Testing a local energy with a kink for a quadratic-plus-quartic potential on the line

(a) A particle on the line has H = −d²/dx² + V with V = x⁴/4 + x² (ħ²/2m = 1). E₀ is its lowest energy. It is claimed that ξ = exp(|x|/2 − 4x²/5) has Hξ/ξ ≥ C = 27/20 for x ≠ 0, and hence that E₀ ≥ C. Check the argument and its conclusion.
(b) As in (a), with V = x⁴/2 + x², ξ = exp(|x|/2 − 7x²/8) and C = 3/2.
(c) As in (a), with V = 2x⁴ + x², ξ = exp(|x|/2 − 9x²/8) and C = 2.

Bounds are rounded outwards (lower ones down, upper ones up). Gaps and percentages come from the rounded numbers as printed.

(a) The ground state has no node, so work among even states. By symmetry all formulas are written for x > 0.

With W = −ξ′/ξ = 8x/5 − 1/2 and U = V + W′ − W²,
  W′ = 8/5 and W² = 64x²/25 − 8x/5 + 1/4
  U = x⁴/4 − 39x²/25 + 8x/5 + 27/20
  U − 27/20 = x⁴/4 − 39x²/25 + 8x/5 = x(x − 3/2)²(x/4 + 32/45) + 7x³/180 + 13x²/1200 ≥ 0
so the premise is right. But W jumps from 1/2 to −1/2 at the origin, which adds −δ(x) to U. The argument proves only H + δ(x) ≥ 27/20.

The state ψ = e^(−ax²/2) has ⟨xⁿ⁺²⟩/⟨xⁿ⟩ = (n + 1)/(2a), and kinetic energy a/2. So ⟨H⟩ = a/2 + 3/(16a²) + 1/(2a), which has a minimum near a = 1.26, and a = 4/3 gives E₀ ≤ 2/3 + 27/256 + 3/8 = 881/768 < 1.1472. That is less than C, so the conclusion is false.

A valid lower bound. For real W(x), integrating ‖ψ′ + Wψ‖² by parts gives H = A†A + U, with A = d/dx + W and U = V + W′ − W² (W(0) = 0 leaves no boundary term). As A†A ≥ 0, E₀ ≥ inf U, and a number lies under U if the difference can be written with no negative term. With W = bx² + ax, U = (1/4 − b²)x⁴ − 2abx³ + (1 − a²)x² + 2bx + a, and inf U is largest near a = 1.10 and b = 0.0962. For W = x²/10 + 11x/10,
  W′ = x/5 + 11/10 and W² = x⁴/100 + 11x³/50 + 121x²/100
  U = 6x⁴/25 − 11x³/50 − 21x²/100 + x/5 + 11/10
  U − 11/10 = 6x⁴/25 − 11x³/50 − 21x²/100 + x/5 = x(x − 1)²(6x/25 + 11/80) + (49/400)x(x − 5/7)² ≥ 0
so E₀ ≥ 11/10 = 1.1.

So 1.1000 ≤ E₀ ≤ 1.1472, a gap of 4.1% of the zero-point energy. Numerically (uncertified) E₀ ≈ 1.14190. On the same scale the lower bound misses it by 3.7%, and the upper by 0.46%. C = 1.35 lies above the numerical E₀ by 18% of that scale.

(b) With W = −ξ′/ξ = 7x/4 − 1/2 and U = V + W′ − W²,
  W′ = 7/4 and W² = 49x²/16 − 7x/4 + 1/4
  U = x⁴/2 − 33x²/16 + 7x/4 + 3/2
  U − 3/2 = x⁴/2 − 33x²/16 + 7x/4 = (1/2)x²(x − 1)² + x(x − 41/32)² + 111x/1024 ≥ 0
so the premise is right. But W jumps from 1/2 to −1/2 at the origin, which adds −δ(x) to U. The argument proves only H + δ(x) ≥ 3/2.

The state ψ = e^(−ax²/2) has ⟨xⁿ⁺²⟩/⟨xⁿ⟩ = (n + 1)/(2a), and kinetic energy a/2. So ⟨H⟩ = a/2 + 3/(8a²) + 1/(2a), which has a minimum near a = 1.43, and a = 3/2 gives E₀ ≤ 3/4 + 1/6 + 1/3 = 5/4 = 1.25. That is less than C, so the conclusion is false.

A valid lower bound. With W = bx² + ax, U = (1/2 − b²)x⁴ − 2abx³ + (1 − a²)x² + 2bx + a, and inf U is largest near a = 1.18 and b = 0.164. For W = x²/8 + 19x/16,
  W′ = x/4 + 19/16 and W² = x⁴/64 + 19x³/64 + 361x²/256
  U = 31x⁴/64 − 19x³/64 − 105x²/256 + x/4 + 19/16
  U − 7/6 = (x − 4/5)²(31x²/64 + 725x/1536 + 25/768) + 47x³/7680 + x²/400 ≥ 0
so E₀ ≥ 7/6 > 1.166.

So 1.166 ≤ E₀ ≤ 1.250, a gap of 6.8% of the zero-point energy. Numerically (uncertified) E₀ ≈ 1.2419. On the same scale the lower bound misses it by 6.1%, and the upper by 0.65%. C = 1.5 lies above the numerical E₀ by 21% of that scale.

(c) With W = −ξ′/ξ = 9x/4 − 1/2 and U = V + W′ − W²,
  W′ = 9/4 and W² = 81x²/16 − 9x/4 + 1/4
  U = 2x⁴ − 65x²/16 + 9x/4 + 2
  U − 2 = 2x⁴ − 65x²/16 + 9x/4 = 2x²(x − 3/4)² + 3x(x − 83/96)² + 23x/3072 ≥ 0
so the premise is right. But W jumps from 1/2 to −1/2 at the origin, which adds −δ(x) to U. The argument proves only H + δ(x) ≥ 2.

The state ψ = e^(−ax²/2) has ⟨xⁿ⁺²⟩/⟨xⁿ⟩ = (n + 1)/(2a), and kinetic energy a/2. So ⟨H⟩ = a/2 + 3/(2a²) + 1/(2a), which has a minimum near a = 2.00, and a = 2 gives E₀ ≤ 1 + 3/8 + 1/4 = 13/8 = 1.625. That is less than C, so the conclusion is false.

A valid lower bound. With W = bx² + ax, U = (2 − b²)x⁴ − 2abx³ + (1 − a²)x² + 2bx + a, and inf U is largest near a = 1.49 and b = 0.416. For W = x²/3 + 3x/2,
  W′ = 2x/3 + 3/2 and W² = x⁴/9 + x³ + 9x²/4
  U = 17x⁴/9 − x³ − 5x²/4 + 2x/3 + 3/2
  U − 729/500 = 17x⁴/9 − x³ − 5x²/4 + 2x/3 + 21/500 = (x − 7/10)²(17x²/9 + 74x/45 + 227/3150) + (86/1575)(x − 7/20)² ≥ 0
so E₀ ≥ 729/500 = 1.458.

So 1.458 ≤ E₀ ≤ 1.625, a gap of 10% of the zero-point energy. Numerically (uncertified) E₀ ≈ 1.6075. On the same scale the lower bound misses it by 9.3%, and the upper by 1.1%. C = 2 lies above the numerical E₀ by 24% of that scale.